An electron in a nanocrystal of tetrahedral symmetry with 16 facets

In nm, the crystal is cut out by x + y ≤ 3 and x + y − z ≤ 4, with their images under permutations of x, y and z and changes of two signs. Bound the lowest eigenvalue λ of the continuum −∇² with hard walls, and the confinement energy 38.1λ/m meV for an effective mass of m = 0.067 electron masses.

Bounds are rounded outwards (lower ones down, upper ones up). Gaps, percentages and energies in meV come from the printed bounds.

facet | copies | corners | area | distance from (0, 0, 0) | copies×area/distance
x + y = 3 | 12 | (2, 1, −1), (1, 2, −1), (0, 3, 0), (3/2, 3/2, 3/2), (3, 0, 0) | 17√2/4 | 3√2/2 | 34
x + y − z = 4 | 4 | (1, 1, −2), (1, 2, −1), (2, 1, −1) | √3/2 | 4√3/3 | 3/2

The volume is 51 + 8/3 = 161/3, and a ball of that volume has a lower level (Faber–Krahn), so λ ≥ 1.802. A trial state that is constant on scaled copies of the surface gives λ ≤ π²Σ(area/distance)/(3×volume) ≈ π²×35.500/(3×53.667), at most 2.177.

The section at height z or −z has the area S = 18 − 4z² for 0 ≤ z ≤ 1, 23 − 8z − z² for 1 ≤ z ≤ 3/2, 32 − 20z + 3z² for 3/2 ≤ z ≤ 2 and 36 − 24z + 4z² for 2 ≤ z ≤ 3. By Faber–Krahn in the plane it costs at least V = (2.4048255…)²π/S, so the lowest level of −f″ + Vf is a lower bound. With each slab's least V, integrate −f″ + Vf = 1.61f downwards from f(3) = 0:

down to z | largest S | V ≥ | −f′/f
2.8 | 0.1600 | 113 | 10.9
2.6 | 0.6400 | 28.3 | 5.65
2.4 | 1.440 | 12.6 | 3.81
2.2 | 2.560 | 7.09 | 2.82
2 | 4.000 | 4.54 | 2.19
1.8 | 5.720 | 3.17 | 1.75
1.6 | 7.680 | 2.36 | 1.41
1.4 | 9.840 | 1.84 | 1.14
1.2 | 11.96 | 1.51 | 0.909
1 | 14.00 | 1.29 | 0.714
0.8 | 15.44 | 1.17 | 0.547
0.6 | 16.56 | 1.09 | 0.399
0.4 | 17.36 | 1.04 | 0.263
0.2 | 17.84 | 1.01 | 0.134
0 | 18.00 | 1.00 | 0.011

With no node and f still growing at the middle, λ ≥ 1.61. Among states even under x ↔ y and x ↔ −y, Liu's Crouzeix–Raviart bound (11070 faces) puts the first two levels above 1.75 and 3.32. Given the second, Lehmann–Goerisch turns each Ritz upper bound into a lower one, here with polynomials on 48 tetrahedra:

degree | functions | lower | upper | gap/upper | time
2 | 56 | 1.82 | 1.95 | 6.7% | 10 ms
3 | 198 | 1.8888 | 1.8935 | 0.25% | 20 ms
4 | 480 | 1.89102 | 1.89198 | 0.051% | 50 ms
6 | 1656 | 1.89153 | 1.89169 | 0.0085% | 0.2 s

With 1.89153 ≤ λ ≤ 1.89169, the energy is 1075.63 to 1075.73 meV, of which Faber–Krahn proves 95% and the slices 85%. The lowest level that is odd under x ↔ y lies in [3.8474, 3.8520], by the same method, so it is 1112.1 to 1114.9 meV higher.